Ising model on the lattice of coupled ladders, with J₁, J₁′, J₂, J₃, J₅ and J₆

The infinite lattice of coupled ladders has sites (0,0), (3,0), repeated with periods (0,3) and (7,0), with metric R² = x² + y². Each site has a spin σ = ±1, and H = Σ J σᵢσⱼ, counting each pair once, with couplings labelled by symmetry class.

class | R² | example | pairs per site
1 | 9 | (0,0) to (0,3) | 1
1′ | 9 | (0,0) to (3,0) | 1/2
2 | 16 | (−4,0) to (0,0) | 1/2
3 | 18 | (0,0) to (3,3) | 1
5 | 36 | (0,0) to (0,6) | 1
6 | 45 | (0,0) to (3,6) | 1

Bound the ground-state energy per site, E₀, for (J₁, J₁′, J₂, J₃, J₅, J₆) = (10, 7, −7, 7, 11, 9), (−8, 1, 5, 4, 8, 1), (5, 5, −3, 4, 5, −3) and (6, 2, −1, 1, 1, 1).

With spatial averages C = ⟨σᵢσⱼ⟩, the energy per site is E = J₁C₁ + (1/2)J₁′C₁′ + (1/2)J₂C₂ + J₃C₃ + J₅C₅ + J₆C₆. An inequality that holds in every state of a small cluster can be averaged over all the cluster's symmetry images. That makes it a linear constraint on these moments in any configuration, periodic or not. Below, a, b, c, … are the values on a cluster's sites, in order, and brackets give the classes of their pairs. Each step adds a constraint that the last optimum violates, and minimizes E again. The steps were picked from a wider search, with the final certificate known.

For (10, 7, −7, 7, 11, 9), E = 10C₁ + (7/2)C₁′ − (7/2)C₂ + 7C₃ + 11C₅ + 9C₆. Term by term, E ≥ −44 at the moments (C₁, C₁′, C₂, C₃, C₅, C₆) = (−1, −1, 1, −1, −1, −1).
On the triangle a (0,−3), b (0,0), c (3,3) [ab in class 1; bc in 3; ac in 6], ⟨(a+b+c)²⟩ = 3 + 2C₁ + 2C₃ + 2C₆ ≥ 1, as the sum is odd, so L₁ = 1 + C₁ + C₃ + C₆ ≥ 0. It was −2 at the last optimum; now linear programming gives E ≥ −30 at (−1, −1, 1, 1, −1, −1).
On the right triangle a (0,0), b (3,0), c (0,6) [ab in 1′; ac in 5; bc in 6], (a+b+c)² ≥ 1 gives L₂ = 1 + C₁′ + C₅ + C₆ ≥ 0. It was −2; now E ≥ −26 at (−1, −1, 1, −1, −1, 1).
On (0,−3), (0,0), (0,3) [ab, bc in 1; ac in 5], (a+b+c)² ≥ 1 gives L₃ = 1 + 2C₁ + C₅ ≥ 0. It was −2; now E ≥ −43/2 at (0, 0, 1, −1, −1, 0).
On (0,−3), (3,0), (0,3) [ab, bc in 3; ac in 5], (a+b+c)² ≥ 1 gives L₄ = 1 + 2C₃ + C₅ ≥ 0. It was −2; now E ≥ −20 at (0, 1, 1, 0, −1, −1).
The certificate is E + 20 = (11/2)L₁ + (7/2)L₂ + (9/4)L₃ + (3/4)L₄ + (7/2)(1 − C₂) + (9/2)(1 + C₅), in which no term is negative. From above, a search of periodic cells suggests σ = −1 only where y ≡ 0, 1 mod 4 (8-site cell). Per cell 4 of 8, 0 of 4, 0 of 4, 4 of 8, 8 of 8 and 8 of 8 pairs are antiparallel, which matches the optimum, so E₀ = −20.
Relative to the ordering energy (a uniformly random configuration’s energy minus this one’s), 20, the gap went 120%, 50%, 30%, 7.5%, 0, and dropping one constraint reopens it to 10% (L₁), 35% (L₂), 23% (L₃) or 7.5% (L₄). For general couplings the multipliers are (2J₆ − J₁′)/2 on L₁, J₁′/2 on L₂, (2J₁ + J₁′ − 2J₆)/4 on L₃, (J₁′ + 2J₃ − 2J₆)/4 on L₄, −J₂/2 on (1 − C₂) and (2J₅ + 2J₆ − J₁ − 2J₁′ − J₃)/2 on (1 + C₅). Varying J₁′ alone, the proof holds for 4 ≤ J₁′ ≤ 23/2.

For (−8, 1, 5, 4, 8, 1), E = −8C₁ + (1/2)C₁′ + (5/2)C₂ + 4C₃ + 8C₅ + C₆. With L₁ to L₄, E ≥ −19 at (1, 1, −1, 0, −1, −1).
On the sites of L₃, (a−b+c)² ≥ 1 gives L₅ = 1 − 2C₁ + C₅ ≥ 0. It was −2; now E ≥ −11 at (0, 1, −1, 0, −1, −1).
The certificate is E + 11 = (1/2)L₂ + 2L₄ + 4L₅ + (5/2)(1 + C₂) + (3/2)(1 + C₅) + (1/2)(1 + C₆). Take σ = −1 only where 2x + 7y ≡ 0, 6, 7, 13 mod 28 (8-site cell). Per cell 4 of 8, 0 of 4, 4 of 4, 4 of 8, 8 of 8 and 8 of 8 pairs are antiparallel, which matches the optimum, so E₀ = −11.
Relative to the ordering energy, 11, the gap went 73%, 0, and dropping one constraint reopens it to 9.1% (L₂), 32% (L₄) or 73% (L₅). The simpler choice of σ = −1 only where x ≡ 0 mod 7 (2-site cell) has moments (1, −1, −1, −1, 1, −1), so the certificate's nonzero term is 1 + C₅ = 2, and it lies (3/2)·2 = 3 above the lower bound.

For (5, 5, −3, 4, 5, −3), E = 5C₁ + (5/2)C₁′ − (3/2)C₂ + 4C₃ + 5C₅ − 3C₆. With L₁ to L₅, E ≥ −12 at (0, −1, 1, 0, −1, 1).
The certificate is E + 12 = (5/2)L₃ + 2L₄ + (5/2)(1 + C₁′) + (3/2)(1 − C₂) + (1/2)(1 + C₅) + 3(1 − C₆). Take σ = −1 only where 2x + y ≡ 0, 1 mod 4 (8-site cell). Per cell 4 of 8, 4 of 4, 0 of 4, 4 of 8, 8 of 8 and 0 of 8 pairs are antiparallel, which matches the optimum, so E₀ = −12.
Relative to the ordering energy, 12, dropping one constraint reopens the gap to 42% (L₃) or 33% (L₄). As C₃ = (1/2)L₄ − (1/2)(1 + C₅), any configuration within ε of E₀ has −ε ≤ C₃ ≤ (1/4)ε.

For (6, 2, −1, 1, 1, 1), E = 6C₁ + C₁′ − (1/2)C₂ + C₃ + C₅ + C₆. With L₁ to L₅, E ≥ −13/2 at (−1, −1, 1, −1, 1, 1).
The certificate is E + 13/2 = L₁ + L₃ + 3(1 + C₁) + (1 + C₁′) + (1/2)(1 − C₂). Take σ = −1 only where x + y ≡ 0 mod 2 (4-site cell). Per cell 4 of 4, 2 of 2, 0 of 2, 0 of 4, 0 of 4 and 4 of 4 pairs are antiparallel, and the moments are (−1, −1, 1, 1, 1, −1), so E₀ = −13/2.
Relative to the ordering energy, 13/2, dropping one constraint reopens the gap to 31% (L₁) or 21% (L₃). The simpler choice of σ = −1 only where x ≡ 0 mod 7 (2-site cell) has moments (1, −1, −1, −1, 1, −1), so the certificate's nonzero terms are L₃ = 4, 1 + C₁ = 2 and 1 − C₂ = 2, and it lies 4 + 3·2 + (1/2)·2 = 11 above the lower bound.

The searches whose results were kept took 0.5 s.